Temple's inequality for a quadratic-plus-quartic potential in two dimensions

(a) A particle in two dimensions has H = −∇² + V with V = r⁴/2 − 2r² (ħ²/2m = 1). E₀ is its lowest energy. Enclose E₀ from the mean and variance of H in simple states, with a proved bound on the next level.
(b) E₀ is its lowest energy with angular momentum ℓ = 2. The rest is as in (a).
(c) E₀ is its lowest energy with angular momentum ℓ = 3. The rest is as in (a).

Bounds are rounded outwards (lower ones down, upper ones up), ρ is rounded down, and energy variances are rounded up. Gaps and percentages come from the rounded numbers as printed.

(a) The ground state has no node, so work among radial states. Here ∇²ψ = ψ″ + ψ′/r, with weight r.

Let E₁ be the next level in this sector. The harmonic potential V₀ = r² has levels eₙ = 4n + 2. Since
  V − V₀ + 9/2 = r⁴/2 − 3r² + 9/2 = (1/2)(r² − 3)² ≥ 0
min–max gives E₁ ≥ 6 − 9/2 = 3/2.

If E₁ ≥ ρ, then (H − E₀)(H − ρ) ≥ 0, so a state of mean energy η < ρ and variance σ² gives Temple's bounds η − σ²/(ρ − η) ≤ E₀ ≤ η. Take ρ = 3/2.

For ψ = φ = e^(−r²/2), (H − 2)ψ = (r⁴/2 − 3r²)φ. Averaging over the normalized φ², ⟨rⁿ⁺²⟩/⟨rⁿ⟩ = (n + 2)/2, so ⟨r²⟩ = 1, ⟨r⁴⟩ = 2, ⟨r⁶⟩ = 6 and ⟨r⁸⟩ = 24. Then
  (ψ, (H − 2)ψ) = ⟨r⁴/2 − 3r²⟩ = 1 − 3 = −2
  ‖(H − 2)ψ‖² = ⟨r⁸/4 − 3r⁶ + 9r⁴⟩ = 6 − 18 + 18 = 6
so η = 2 − 2 = 0 and σ² = 6 − 2² = 2. Thus E₀ ≥ −2/(3/2) = −4/3 > −1.334.

For ψ = (1 + r²)φ with φ = e^(−3r²/4), Hψ = (r⁶/2 − 15r⁴/4 + 19r²/4 − 1)φ. Averaging over the normalized φ², ⟨rⁿ⁺²⟩/⟨rⁿ⟩ = (n + 2)/3, so ⟨r²⟩ = 2/3, ⟨r⁴⟩ = 8/9, ⟨r⁶⟩ = 16/9, ⟨r⁸⟩ = 128/27, ⟨r¹⁰⟩ = 1280/81 and ⟨r¹²⟩ = 5120/81. Then
  ‖ψ‖² = ⟨r⁴ + 2r² + 1⟩ = 8/9 + 4/3 + 1 = 29/9
  (ψ, Hψ) = ⟨r⁸/2 − 13r⁶/4 + r⁴ + 15r²/4 − 1⟩ = 64/27 − 52/9 + 8/9 + 5/2 − 1 = −55/54
  ‖Hψ‖² = ⟨r¹²/4 − 15r¹⁰/4 + 301r⁸/16 − 293r⁶/8 + 481r⁴/16 − 19r²/2 + 1⟩ = 1280/81 − 1600/27 + 2408/27 − 586/9 + 481/18 − 19/3 + 1 = 325/162
so η = (−55/54)/(29/9) = −55/174 and σ² = (325/162)/(29/9) − (55/174)² < 0.523. Thus E₀ ≥ −55/174 − 0.523/(3/2 + 55/174) > −0.605.

So −0.605 ≤ E₀ ≤ −0.316, a gap of 18% of the zero-point energy (1.60). Numerically (uncertified) E₀ ≈ −0.3973. On the same scale the lower bounds −1.334 and −0.605 miss it by 59% and 13%, and the upper bounds 0.000 and −0.316 by 25% and 5.1%. Weinstein's η − σ, which is first order in σ, gives only E₀ ≥ −1.040 for the last state.

(b) Writing ψ = r²e^(2iθ)f(r) makes f a radial function in 6 dimensions, with ∇²f = f″ + 5f′/r and weight r⁵.

The harmonic potential V₀ = 9r²/4 has levels eₙ = (3/2)(4n + 6). Since
  V − V₀ + 289/32 = r⁴/2 − 17r²/4 + 289/32 = (1/2)(r² − 17/4)² ≥ 0
min–max gives E₁ ≥ 15 − 289/32 = 191/32.

Take ρ = 47/8.

For f = φ = e^(−2r²/3), (H − 8)f = (r⁴/2 − 34r²/9)φ. Averaging over the normalized φ², ⟨rⁿ⁺²⟩/⟨rⁿ⟩ = 3(n + 6)/8, so ⟨r²⟩ = 9/4, ⟨r⁴⟩ = 27/4, ⟨r⁶⟩ = 405/16 and ⟨r⁸⟩ = 3645/32. Then
  (f, (H − 8)f) = ⟨r⁴/2 − 34r²/9⟩ = 27/8 − 17/2 = −41/8
  ‖(H − 8)f‖² = ⟨r⁸/4 − 34r⁶/9 + 1156r⁴/81⟩ = 3645/128 − 765/8 + 289/3 = 11207/384
so η = 8 − 41/8 = 23/8 and σ² = 11207/384 − (41/8)² = 1121/384. Thus E₀ ≥ 23/8 − (1121/384)/(47/8 − 23/8) = 2191/1152 > 1.901.

For f = (1 + 2r²/3 + r⁴/3)φ with φ = e^(−r²), (H − 3)f = (r⁸/6 − 5r⁶/3 + 29r⁴/6 − 16r²/3 + 1)φ. Averaging over the normalized φ², ⟨rⁿ⁺²⟩/⟨rⁿ⟩ = (n + 6)/4, so ⟨r²⟩ = 3/2, ⟨r⁴⟩ = 3, ⟨r⁶⟩ = 15/2, ⟨r⁸⟩ = 45/2, ⟨r¹⁰⟩ = 315/4, ⟨r¹²⟩ = 315, ⟨r¹⁴⟩ = 2835/2 and ⟨r¹⁶⟩ = 14175/2. Then
  ‖f‖² = ⟨r⁸/9 + 4r⁶/9 + 10r⁴/9 + 4r²/3 + 1⟩ = 5/2 + 10/3 + 10/3 + 2 + 1 = 73/6
  (f, (H − 3)f) = ⟨r¹²/18 − 4r¹⁰/9 + 2r⁸/3 − 2r⁶/9 + 29r⁴/18 − 14r²/3 + 1⟩ = 35/2 − 35 + 15 − 5/3 + 29/6 − 7 + 1 = −16/3
  ‖(H − 3)f‖² = ⟨r¹⁶/36 − 5r¹⁴/9 + 79r¹²/18 − 161r¹⁰/9 + 1493r⁸/36 − 494r⁶/9 + 343r⁴/9 − 32r²/3 + 1⟩ = 1575/8 − 1575/2 + 2765/2 − 5635/4 + 7465/8 − 1235/3 + 343/3 − 16 + 1 = 47/12
so η = 3 + (−16/3)/(73/6) = 187/73 and σ² = (47/12)/(73/6) − (32/73)² < 0.13. Thus E₀ ≥ 187/73 − 0.13/(47/8 − 187/73) > 2.522.

So 2.522 ≤ E₀ ≤ 2.562, a gap of 0.88% of the height above the bottom of the well (4.56). Numerically (uncertified) E₀ ≈ 2.5559. On the same scale the lower bounds 1.901 and 2.522 miss it by 14% and 0.74%, and the upper bounds 2.875 and 2.562 by 7.0% and 0.13%. Weinstein's η − σ, which is first order in σ, gives only E₀ ≥ 2.201 for the last state.

(c) Writing ψ = r³e^(3iθ)f(r) makes f a radial function in 8 dimensions, with ∇²f = f″ + 7f′/r and weight r⁷.

The harmonic potential V₀ = 9r²/4 has levels eₙ = (3/2)(4n + 8). Since
  V − V₀ + 289/32 = r⁴/2 − 17r²/4 + 289/32 = (1/2)(r² − 17/4)² ≥ 0
min–max gives E₁ ≥ 18 − 289/32 = 287/32.

Take ρ = 53/6.

For f = φ = e^(−3r²/4), (H − 12)f = (r⁴/2 − 17r²/4)φ. Averaging over the normalized φ², ⟨rⁿ⁺²⟩/⟨rⁿ⟩ = (n + 8)/3, so ⟨r²⟩ = 8/3, ⟨r⁴⟩ = 80/9, ⟨r⁶⟩ = 320/9 and ⟨r⁸⟩ = 4480/27. Then
  (f, (H − 12)f) = ⟨r⁴/2 − 17r²/4⟩ = 40/9 − 34/3 = −62/9
  ‖(H − 12)f‖² = ⟨r⁸/4 − 17r⁶/4 + 289r⁴/16⟩ = 1120/27 − 1360/9 + 1445/9 = 1375/27
so η = 12 − 62/9 = 46/9 and σ² = 1375/27 − (62/9)² = 281/81. Thus E₀ ≥ 46/9 − (281/81)/(53/6 − 46/9) = 280/67 > 4.17.

So 4.17 ≤ E₀ ≤ 5.12, a gap of 14% of the height above the bottom of the well (6.76). Numerically (uncertified) E₀ ≈ 4.759. On the same scale the lower bound misses it by 8.7%, and the upper by 5.3%. Weinstein's η − σ, which is first order in σ, gives only E₀ ≥ 3.24 for this state.